Ising model on the bcc lattice, with J₁, J₂, J₃, J₄ and J₅

The infinite bcc lattice consists of the integer points (x, y, z) with all three coordinates even or all odd, with metric R² = x² + y² + z². Each site has a spin σ = ±1, and H = Σ J σᵢσⱼ, counting each pair once, with couplings labelled by symmetry class.

class | R² | example | pairs per site
1 | 3 | (0,0,0) to (1,1,1) | 4
2 | 4 | (0,0,0) to (2,0,0) | 3
3 | 8 | (0,0,0) to (2,2,0) | 6
4 | 11 | (0,0,0) to (3,1,1) | 12
5 | 12 | (0,0,0) to (2,2,2) | 4

Bound the ground-state energy per site, E₀, for (J₁, J₂, J₃, J₄, J₅) = (−12, −11, −1, 2, 7), (3, 2, 2, 1, 2), (−5, 5, 2, 1, −2) and (−4, 1, 2, 1, −1).

With spatial averages C = ⟨σᵢσⱼ⟩, the energy per site is E = 4J₁C₁ + 3J₂C₂ + 6J₃C₃ + 12J₄C₄ + 4J₅C₅. An inequality that holds in every state of a small cluster can be averaged over all the cluster's symmetry images. That makes it a linear constraint on these moments in any configuration, periodic or not. Below, a, b, c, … are the values on a cluster's sites, in order, and brackets give the classes of their pairs. Each step adds a constraint that the last optimum violates, and minimizes E again. The steps were picked from a wider search, with the final certificate known.

For (−12, −11, −1, 2, 7), E = −48C₁ − 33C₂ − 6C₃ + 24C₄ + 28C₅. Term by term, E ≥ −139 at the moments (C₁, C₂, C₃, C₄, C₅) = (1, 1, 1, −1, −1).
On the straight row a (0,0,0), b (1,1,1), c (2,2,2) [ab, bc in class 1; ac in 5], ⟨(a−b+c)²⟩ = 3 − 4C₁ + 2C₅ ≥ 1, as the sum is odd, so L₁ = 1 − 2C₁ + C₅ ≥ 0. It was −2 at the last optimum; now linear programming gives E ≥ −91 at (0, 1, 1, −1, −1).
On the triangle a (−2,0,0), b (0,0,0), c (1,1,1) [bc in 1; ab in 2; ac in 4], (a−b+c)² ≥ 1 gives L₂ = 1 − C₁ − C₂ + C₄ ≥ 0. It was −1; now E ≥ −67 at (0, 1, 1, 0, −1).
On (0,0,0), (2,2,0), (0,0,2) [ac in 2; ab in 3; bc in 5], (b+c−a)² ≥ 1 gives L₃ = 1 − C₂ − C₃ + C₅ ≥ 0. It was −2; now E ≥ −55 at (0, 1, −1, 0, −1).
On (0,0,0), (2,0,0), (0,2,0) [ab, ac in 2; bc in 3], (b+c−a)² ≥ 1 gives L₄ = 1 − 2C₂ + C₃ ≥ 0. It was −2; now E ≥ −53 at (0, 1/3, −1/3, −2/3, −1).
On (1,3,−1), (0,0,0), (3,1,1) [ab, bc in 4; ac in 5], (a+b+c)² ≥ 1 gives L₅ = 1 + 2C₄ + C₅ ≥ 0. It was −4/3; now E ≥ −97/2 at (1/4, 1/2, 0, −1/4, −1/2).
On a (1,1,−1), b (0,0,0), c (0,2,0), d (−1,−1,1), e (2,0,2) [ab, ac, bd in 1; bc in 2; be in 3; ae, cd, de in 4; ad, ce in 5], ⟨(a−b+c+d+e)²⟩ = 5 − 2C₁ − 2C₂ − 2C₃ + 6C₄ + 4C₅ ≥ 1, so L₆ = 2 − C₁ − C₂ − C₃ + 3C₄ + 2C₅ ≥ 0. It was −1/2; now E ≥ −47 at (1/3, 5/9, 1/9, −1/9, −1/3).
The certificate is E + 47 = 15L₁ + 15L₂ + 7L₃ + 4L₄ + 3L₆, in which no term is negative. From above, a search of periodic cells suggests σ = −1 only where z ≡ 0, 1, 2 mod 6 (6-site cell). Per cell 8 of 24, 4 of 18, 16 of 36, 40 of 72 and 16 of 24 pairs are antiparallel, which matches the optimum, so E₀ = −47.
Relative to the ordering energy (a uniformly random configuration’s energy minus this one’s), 47, the gap went 196%, 94%, 43%, 17%, 13%, 3.2%, 0, and dropping one constraint reopens it to 64% (L₁), 43% (L₂), 20% (L₃), 17% (L₄) or 3.2% (L₆). For general couplings the multipliers are (J₂ + 4J₃ + 4J₅ − 4J₁ − 8J₄)/3 on L₁, 2J₄ − 2J₁ − J₂ − 4J₃ − 4J₅ on L₂, −J₂ − 4J₃ − 4J₄ on L₃, (2J₁ − 2J₂ + 10J₃ − 2J₄ + 4J₅)/3 on L₄ and (2J₁ + J₂ + 4J₃ + 10J₄ + 4J₅)/3 on L₆. Varying J₃ alone, the proof holds for −11/5 ≤ J₃ ≤ 3/4.

For (3, 2, 2, 1, 2), E = 12C₁ + 6C₂ + 12C₃ + 12C₄ + 8C₅. With L₁ to L₆, E ≥ −38 at (−1, −1, −1, 0, −1).
On (0,0,0), (2,0,0), (1,1,1) [ac, bc in 1; ab in 2], (a+b+c)² ≥ 1 gives L₇ = 1 + 2C₁ + C₂ ≥ 0. It was −2; now E ≥ −26 at (−1/2, 0, −1, 0, −1).
On (2,0,0), (0,2,0), (0,0,2) [all pairs in class 3], (a+b+c)² ≥ 1 gives L₈ = 1 + 3C₃ ≥ 0. It was −2; now E ≥ −18 at (−2/3, 1/3, −1/3, 0, −1).
On the sites of L₁, (a+b+c)² ≥ 1 gives L₉ = 1 + 2C₁ + C₅ ≥ 0. It was −4/3, but (0, −1, −1/3, 0, −1) still reaches −18.
On the sites of L₄, (a+b+c)² ≥ 1 gives L₁₀ = 1 + 2C₂ + C₃ ≥ 0. It was −4/3; now E ≥ −50/3 at (−1/3, −1/3, −1/3, −1/3, −1/3).
On a (1,−1,−1), b (2,0,0), c (0,2,0), d (3,1,1), e (0,0,2) [ab, bd in 1; bc, be, ce in 3; ac, ae, cd, de in 4; ad in 5], ⟨(a+b+c+d+e)²⟩ = 5 + 4C₁ + 6C₃ + 8C₄ + 2C₅ ≥ 1, so L₁₁ = 2 + 2C₁ + 3C₃ + 4C₄ + C₅ ≥ 0. It was −4/3; now E ≥ −14 at (0, −1/3, −1/3, 0, −1).
On a (0,0,0), b (2,2,0), c (1,1,1), d (0,0,2), e (2,2,2) [ac, bc, cd, ce in 1; ad, be in 2; ab, de in 3; ae, bd in 5], ⟨(a+b+c+d+e)²⟩ = 5 + 8C₁ + 4C₂ + 4C₃ + 4C₅ ≥ 1, so L₁₂ = 1 + 2C₁ + C₂ + C₃ + C₅ ≥ 0. It was −2/3; now E ≥ −34/3 at (1/6, −1/3, −1/3, −1/6, −2/3).
On a (2,0,0), b (0,2,0), c (−1,−1,1), d (2,0,2), e (0,2,2) [ad, be in 2; ab, de in 3; ac, bc, cd, ce in 4; ae, bd in 5], ⟨(a+b+c+d+e)²⟩ = 5 + 4C₂ + 4C₃ + 8C₄ + 4C₅ ≥ 1, so L₁₃ = 1 + C₂ + C₃ + 2C₄ + C₅ ≥ 0. It was −2/3; now E ≥ −10 at (−2/5, −1/5, 1/5, −2/5, −1/5).
The certificate is E + 10 = 2L₁₁ + 4L₁₂ + 2L₁₃. Take σ = −1 only where z ≡ 0, 1 mod 4 (4-site cell, B11 order). Per cell 8 of 16, 4 of 12, 16 of 24, 24 of 48 and 16 of 16 pairs are antiparallel, and the moments are (0, 1/3, −1/3, 0, −1), so E₀ = −10.
Relative to the ordering energy, 10, the gap went 280%, 160%, 80%, 80%, 67%, 40%, 13%, 0, and dropping one constraint reopens it to 53% (L₁₁), 27% (L₁₂) or 13% (L₁₃). The simpler choice of σ = −1 only where z ≡ 0 mod 3 (3-site cell, C11b order) has moments (−1/3, 5/9, 1/9, 1/9, −1/3), so the certificate's nonzero terms are L₁₁ = 16/9, L₁₂ = 2/3 and L₁₃ = 14/9, and it lies 2·(16/9) + 4·(2/3) + 2·(14/9) = 28/3 above the lower bound.

For (−5, 5, 2, 1, −2), E = −20C₁ + 15C₂ + 12C₃ + 12C₄ − 8C₅. With L₁ to L₁₃, E ≥ −43 at (1, −1, 1, −1, 1).
On (0,0,0), (0,2,0), (3,1,1) [ab in 2; ac, bc in 4], (a+b+c)² ≥ 1 gives L₁₄ = 1 + C₂ + 2C₄ ≥ 0. It was −2; now E ≥ −41 at (1, −1/3, −1/3, −1/3, 1).
On (0,0,0), (2,2,0), (1,1,1) [ac, bc in 1; ab in 3], (a+b−c)² ≥ 1 gives L₁₅ = 1 − 2C₁ + C₃ ≥ 0. It was −4/3; now E ≥ −31 at (1, −1, 1, 0, 1).
On (−2,0,0), (1,1,1), (0,2,2) [bc in 1; ab in 4; ac in 5], (a+b−c)² ≥ 1 gives L₁₆ = 1 − C₁ + C₄ − C₅ ≥ 0. It was −1; now E ≥ −113/5 at (3/5, −3/5, 1/5, −1/5, 1/5).
On the sites of L₇, (a+b−c)² ≥ 1 gives L₁₇ = 1 − 2C₁ + C₂ ≥ 0. It was −4/5; now E ≥ −67/3 at (1/3, −1/3, −1/3, −1/3, 1/3).
On the centred tetrahedron a (0,0,0), b (2,2,0), c (1,1,1), d (2,0,2), e (0,2,2) [ac, bc, cd, ce in 1; ab, ad, ae, bd, be, de in 3], ⟨(a+b−c+d+e)²⟩ = 5 − 8C₁ + 12C₃ ≥ 1, so L₁₈ = 1 − 2C₁ + 3C₃ ≥ 0. It was −2/3; now E ≥ −145/7 at (2/7, −3/7, −1/7, −2/7, 3/7).
On a (0,0,0), b (2,0,0), c (0,2,0), d (2,2,0), e (1,1,1) [ae, be, ce, de in 1; ab, ac, bd, cd in 2; ad, bc in 3], ⟨(a+b+c+d−e)²⟩ = 5 − 8C₁ + 8C₂ + 4C₃ ≥ 1, so L₁₉ = 1 − 2C₁ + 2C₂ + C₃ ≥ 0. It was −4/7; now E ≥ −55/3 at (0, −1/3, −1/3, −1/3, 2/3).
On a (0,0,0), b (2,0,0), c (0,2,0), d (2,2,0), e (1,1,3) [ab, ac, bd, cd in 2; ad, bc in 3; ae, be, ce, de in 4], ⟨(a+b+c+d+e)²⟩ = 5 + 8C₂ + 4C₃ + 8C₄ ≥ 1, so L₂₀ = 1 + 2C₂ + C₃ + 2C₄ ≥ 0. It was −2/3; now E ≥ −17 at (0, −1/3, −1/3, 0, 1).
The certificate is E + 17 = L₁₀ + 8L₁₆ + (3/2)L₁₈ + (9/2)L₁₉ + 2L₂₀. Take σ = −1 only where x − z ≡ 0 mod 4 (2-site cell). Per cell 4 of 8, 4 of 6, 8 of 12, 12 of 24 and 0 of 8 pairs are antiparallel, which matches the optimum, so E₀ = −17.
Relative to the ordering energy, 17, the gap went 153%, 141%, 82%, 33%, 31%, 22%, 7.8%, 0, and dropping one constraint reopens it to 41% (L₁₆), 2.0% (L₁₈), 15% (L₁₉) or 7.8% (L₂₀). Dropping just L₁₀ costs nothing. As C₄ = −(1/2)L₁₀ + (1/2)L₂₀, any configuration within ε of E₀ has −(1/2)ε ≤ C₄ ≤ (1/4)ε.

For (−4, 1, 2, 1, −1), E = −16C₁ + 3C₂ + 12C₃ + 12C₄ − 4C₅. With L₁ to L₂₀, E ≥ −14 at (1/2, 0, 0, −1/2, 0).
On a (−1,−1,−1), b (2,0,0), c (0,2,0), d (1,1,1), e (0,0,2) [bd, cd, de in 1; bc, be, ce in 3; ab, ac, ae in 4; ad in 5], ⟨(a+b+c−d+e)²⟩ = 5 − 6C₁ + 6C₃ + 6C₄ − 2C₅ ≥ 1, so L₂₁ = 2 − 3C₁ + 3C₃ + 3C₄ − C₅ ≥ 0. It was −1; now E ≥ −51/5 at (2/5, −1/5, 1/5, −2/5, 1/5).
On a (1,1,−1), b (0,0,0), c (2,0,0), d (0,2,0), e (1,−1,1), f (−1,1,1), g (1,1,1), k (0,0,2), l (2,2,2) [ab, ac, ad, be, bf, bg, ce, cg, df, dg, ek, fk, gk, gl in 1; ag, bc, bd, bk, eg, fg in 2; ae, af, cd, ck, cl, dk, dl, ef, kl in 3; ak, al, cf, de, el, fl in 4; bl in 5], ⟨(a−b−c−d+e+f+g−k+l)²⟩ = 9 − 24C₁ + 12C₂ + 6C₃ − 2C₅ ≥ 1, so L₂₂ = 4 − 12C₁ + 6C₂ + 3C₃ − C₅ ≥ 0. It was −8/5; now E ≥ −889/93 at (37/93, 1/93, 25/93, −47/93, 3/31).
On a (−2,0,0), b (0,0,0), c (2,0,0), d (0,−2,2), e (0,2,2) [ab, bc in 2; bd, be in 3; ad, ae, cd, ce in 5; ac, de in a further class 6, with R² = 16], ⟨(a+b+c−d−e)²⟩ = 5 + 4C₂ − 4C₃ − 8C₅ + 4C₆ ≥ 1, so 1 + C₂ − C₃ − 2C₅ + C₆ ≥ 0. On a (1,1,−1), b (0,0,0), c (2,0,0), d (0,2,0), e (2,2,0), f (1,1,1), g (1,1,3) [ab, ac, ad, ae, bf, cf, df, ef in 1; af, bc, bd, ce, de, fg in 2; be, cd in 3; bg, cg, dg, eg in 4; ag in 6], ⟨(b+c+d+e+g−a−f)²⟩ = 7 − 16C₁ + 8C₂ + 4C₃ + 8C₄ − 2C₆ ≥ 1, so 3 − 8C₁ + 4C₂ + 2C₃ + 4C₄ − C₆ ≥ 0. Adding these two cancels C₆ and leaves L₂₃ = 4 − 8C₁ + 5C₂ + C₃ + 4C₄ − 2C₅ ≥ 0. It was −100/93; now E ≥ −961/102 at (71/204, −1/102, 1/102, −27/68, −7/34).
On the centred octahedron a (0,0,−2), b (0,−2,0), c (−2,0,0), d (0,0,0), e (2,0,0), f (0,2,0), g (0,0,2) [ad, bd, cd, de, df, dg in 2; ab, ac, ae, af, bc, be, bg, cf, cg, ef, eg, fg in 3; ag, bf, ce in 6], ⟨(a+b+c+d+e+f+g)²⟩ = 7 + 12C₂ + 24C₃ + 6C₆ ≥ 1, so 1 + 2C₂ + 4C₃ + C₆ ≥ 0. On a (1,1,−1), b (0,0,0), c (2,0,0), d (0,2,0), e (2,2,0), f (1,1,1), g (1,1,3) [ab, ac, ad, ae, bf, cf, df, ef in 1; af, bc, bd, ce, de, fg in 2; be, cd in 3; bg, cg, dg, eg in 4; ag in 6], ⟨(b+c+d+e+g−a−f)²⟩ = 7 − 16C₁ + 8C₂ + 4C₃ + 8C₄ − 2C₆ ≥ 1, so 3 − 8C₁ + 4C₂ + 2C₃ + 4C₄ − C₆ ≥ 0. Adding these two cancels C₆ and leaves 4 − 8C₁ + 6C₂ + 6C₃ + 4C₄ ≥ 0, or L₂₄ = 2 − 4C₁ + 3C₂ + 3C₃ + 2C₄ ≥ 0. It was −19/102; now E ≥ −169/18 at (7/18, 1/18, 1/18, −7/18, −1/6).
On a (1,1,−1), b (0,0,0), c (2,0,0), d (0,2,0), e (2,2,0), f (1,−1,1), g (−1,1,1), k (1,1,1), l (3,1,1), m (1,3,1), o (0,0,2), p (2,0,2), r (0,2,2), s (2,2,2), t (1,1,3), add these lines, whose means follow the arrows:
  −3(ab + ac + ad + ae + bf + bg + cf + cl + dg + dm + el + em + fo + fp + go + gr + lp + ls + mr + ms + ot + pt + rt + st) − 4(bk + ck + dk + ek + ko + kp + kr + ks) → −104C₁
  4(ak + fk + gk + kl + km + kt) + 2(bc + bd + bo + ce + cp + de + dr + es + op + or + ps + rs) → 48C₂
  2(af + ag + al + am + fg + fl + ft + gm + gt + lm + lt + mt) → 24C₃
  ao + ap + ar + as + bl + bm + bt + cg + cm + ct + df + dl + dt + ef + eg + et + fr + fs + gp + gs + lo + lr + mo + mp → 24C₄
  −2(bs + cr + dp + eo) → −8C₅
Over 2¹⁵ states the least sum is −40, so L₂₅ = 5 − 13C₁ + 6C₂ + 3C₃ + 3C₄ − C₅ ≥ 0. It was −5/9; now E ≥ −37/4 at (1/4, −1/12, −1/12, −1/4, 1/4).
The certificate is E + 37/4 = (263/76)L₂₁ + (1/19)L₂₂ + (9/76)L₂₃ + (15/76)L₂₄ + (1/4)L₂₅. Take σ = −1 only at (0,−2,0), (−2,0,0), (0,0,0), (0,2,0), (−1,1,1), (1,1,1), (1,3,1), (3,3,1), (−2,0,2), (2,0,2), (0,2,2), (2,2,2), (1,1,3), (3,1,3), (−1,3,3), (1,3,3), with periods (4,4,0), (4,0,4), (0,4,4) (32-site cell). Per cell 48 of 128, 52 of 96, 104 of 192, 240 of 384 and 48 of 128 pairs are antiparallel, which matches the optimum, so E₀ = −37/4.
Relative to the ordering energy, 37/4, the gap went 51%, 10%, 3.3%, 1.9%, 1.5%, 0, and dropping one constraint reopens it to 38% (L₂₁), 0.30% (L₂₂), 0.81% (L₂₃), 0.53% (L₂₄) or 1.5% (L₂₅). The simpler choice of σ = −1 only where x − z ≡ 0, 2 mod 8 (4-site cell) has moments (1/2, 1/3, 0, −1/6, 0), so the certificate's nonzero terms are L₂₃ = 1 and L₂₄ = 2/3, and it lies (9/76)·1 + (15/76)·(2/3) = 1/4 above the lower bound.

The searches whose results were kept took 1 s, with candidate clusters and inequalities already listed.